Onsager's bound for 16 ions in an anisotropic harmonic trap

16 classical point ions move in three dimensions: 10 of kind A (charge q = 1) and 6 of kind B (charge q = 8). A pair at distance r has the energy qq′/r, and the trap gives each particle q(2x² + 2y² + 3z²)/2. Enclose the lowest energy E₀.

Bounds are rounded outwards (lower ones down, upper ones up), and the balanced spring constants down. Gaps come from the printed bounds.

Onsager's idea is to smear each charge over a ball of radius a. By Newton's theorem that can only lower the repulsions, and it adds the self-energy 3q²/(5a). The result is a charged fluid, whose energy is convex in its density, so it can't lie below the fluid's equilibrium.

The fluid. A uniform ellipsoid with charge Q = 58 cancels the trap if its semi-axes have the product 3Q/7 = 174/7 and its depolarizing factors are 2/7, 2/7 and 3/7. The semi-axes X, Y, Z = 3.2734, 3.2734, 2.31982 balance spring constants of 1.99999, 1.99999, 2.99998, just below the true ones, which keeps the bound valid. Its energy is 0.9Q² R_F(X², Y², Z²) = 3027.6 × 0.339110 ≈ 1026.689, with Carlson's elliptic integral.

Smearing also raises a particle's trap energy by (7/10)qa². The two costs are least at a³ = (3/7)q, when the ball has the fluid's density, and then total 0.9q²/a. The table uses the unrounded a.
kind | a | cost each | cost in all
A | 0.7539 | 1.19372 | 11.937
B | 1.5079 | 38.19895 | 229.194
Subtracting 241.131 gives E₀ ≥ 785.55.

The best of 300 numerical descents gives 785.55 ≤ E₀ ≤ 790.49. Smearing adds 22.96 to each of its second moments Σqx², which the table compares with the fluid's.
axis | fluid's edge | farthest particle | fluid's moment | crystal's | smeared crystal's
x | 3.27 | 2.14 | 124.3 | 101.4 | 124.4
y | 3.27 | 2.21 | 124.3 | 101.5 | 124.5
z | 2.32 | 1.39 | 62.43 | 40.38 | 63.34

Overlapping balls account for 7.4% of the gap (uncertified, from unrounded values): 4 AA pairs within 1.51, the closest at 1.37 (under 0.1%); 24 AB pairs within 2.26, the closest at 1.96 (1.0%) and 11 BB pairs within 3.02, the closest at 2.52 (6.4%). The rest is the smeared crystal's energy above the fluid's. Relative to the correlation energy, 236.2, by which the crystal undercuts the 1026.689 of the fluid, the gap is 2.1%. Other shapes, each at its best size, do no better:
smearing | lower bound | gap
hollow spheres | 773.5 | 7.2%
Gaussian clouds | 777.3 | 5.6%
balls of one radius, 1.428 | 778.3 | 5.2%

By the virial theorem the trap holds a third of E₀, so in any ground state its energy is between 261.85 and 263.50.